Two equal rooms joined by two doors

The hard box 0 < x < 6, 0 < y < 4 has a thin hard wall at x = 3, open for 0 < y < 1 and 3 < y < 4. Bound the lowest levels of the continuum −∇².

Bounds, including those on the lowest level's shift, are rounded outwards (lower ones down, upper ones up). Gaps and the shift come from the printed numbers.

Without the wall, the first levels are 13π²/144 = 0.8910 and 25π²/144 = 1.713473. With the doors shut, the first is 25π²/144 = 1.713473. At energy E, the mode sin qy with q = mπ/4 has κ = √(q² − E), and with unit value at the wall and zero at both ends, its slope drops there by D = 2κ coth 3κ.

Weinstein's method lowers the levels by relaxing ψ = 0 on the wall to the single condition ∫gψ dy = 0. Take g = 4 on (1, 1.25), 3 on (1.25, 2.75) and 4 on (2.75, 3), so that G = ∫g sin qy dy = [4 cos(q) − cos(5q/4) + cos(11q/4) − 4 cos(3q)]/q. At E = 1.66:

m | κ | D | G | G²/D ≤
1 | 1.02135i | −26.29 | 5.788 | −1.274
3 | 1.973 | 3.946 | −1.568 | 0.624
5 | 3.7096 | 7.419 | −1.540 | 0.320
7 | 5.345 | 10.69 | 0.726 | 0.050
9 | 6.950 | 13.90 | 1.036 | 0.078
11 | 8.543 | 17.09 | −0.610 | 0.022
13 | 10.13 | 20.26 | −0.746 | 0.028
15 | 11.71 | 23.42 | 0.574 | 0.015
17 | 13.29 | 26.58 | 0.507 | 0.010
19 | 14.867 | 29.73 | −0.511 | 0.009

The modes that the table skips have G = 0. The later terms add at most 0.021, for a total of at most −0.097. A negative total means that the constraint removes the one level below E, so λ₁ ≥ 1.66. From above, let ψ solve −∇²ψ = Eψ in each room. Across the doors it is piecewise linear, with 0 at the ends and 1 at 0.5 and 1 at 3.5. Its transform is F = [4 sin(q/2) − 2 sin(q) − 2 sin(3q) + 4 sin(7q/2)]/q². At E = 1.69:

m | κ | D | F | F²D ≤
1 | 1.0359294i | −61.266 | 0.3778 | −8.744
3 | 1.965 | 3.930 | 0.8218 | 2.655
5 | 3.7056 | 7.411 | 0.6627 | 3.255
7 | 5.342 | 10.68 | 0.1949 | 0.406
9 | 6.948 | 13.90 | −0.118 | 0.194
11 | 8.541 | 17.08 | −0.137 | 0.321
13 | 10.127 | 20.25 | −0.0438 | 0.039
15 | 11.71 | 23.42 | −0.002 | 0.001
17 | 13.29 | 26.58 | 0.001 | 0.001
19 | 14.866 | 29.73 | 0.0205 | 0.013

The modes that the table skips have F = 0. The later terms add at most 0.132, for a total of at most −1.727. This has the sign of ∫|∇ψ|² − Eψ², so λ₁ ≤ 1.69. With several functions of each kind the sums become matrices, whose negative eigenvalues count the levels. The first row below starts afresh, with a constant g on each piece of wall and a single hat function in each door, and later rows subdivide these, most finely near the wall's tips. Levels that the first row already fixes to within 0.05% are left out.

functions g, ψ | λ₁ | λ₃ | λ₅ | λ₁'s gap/shift | time
1, 2 | 1.660 to 1.685 | 2.74 to 3.46 | 4.63 to 4.85 | 56% | 0.1 s
6, 4 | 1.664 to 1.676 | 3.389 to 3.428 | 4.724 to 4.791 | 27% | 0.2 s
10, 10 | 1.6672 to 1.6700 | 3.400 to 3.412 | 4.744 to 4.761 | 6.2% | 0.2 s
20, 24 | 1.66836 to 1.66858 | 3.405 to 3.407 | 4.751 to 4.753 | 0.49% | 0.4 s

The shift of λ₁ from the shut room is 0.04489 to 0.04512, and the table divides by the first. This shift is also the splitting from the lowest odd state, since that ignores the doors.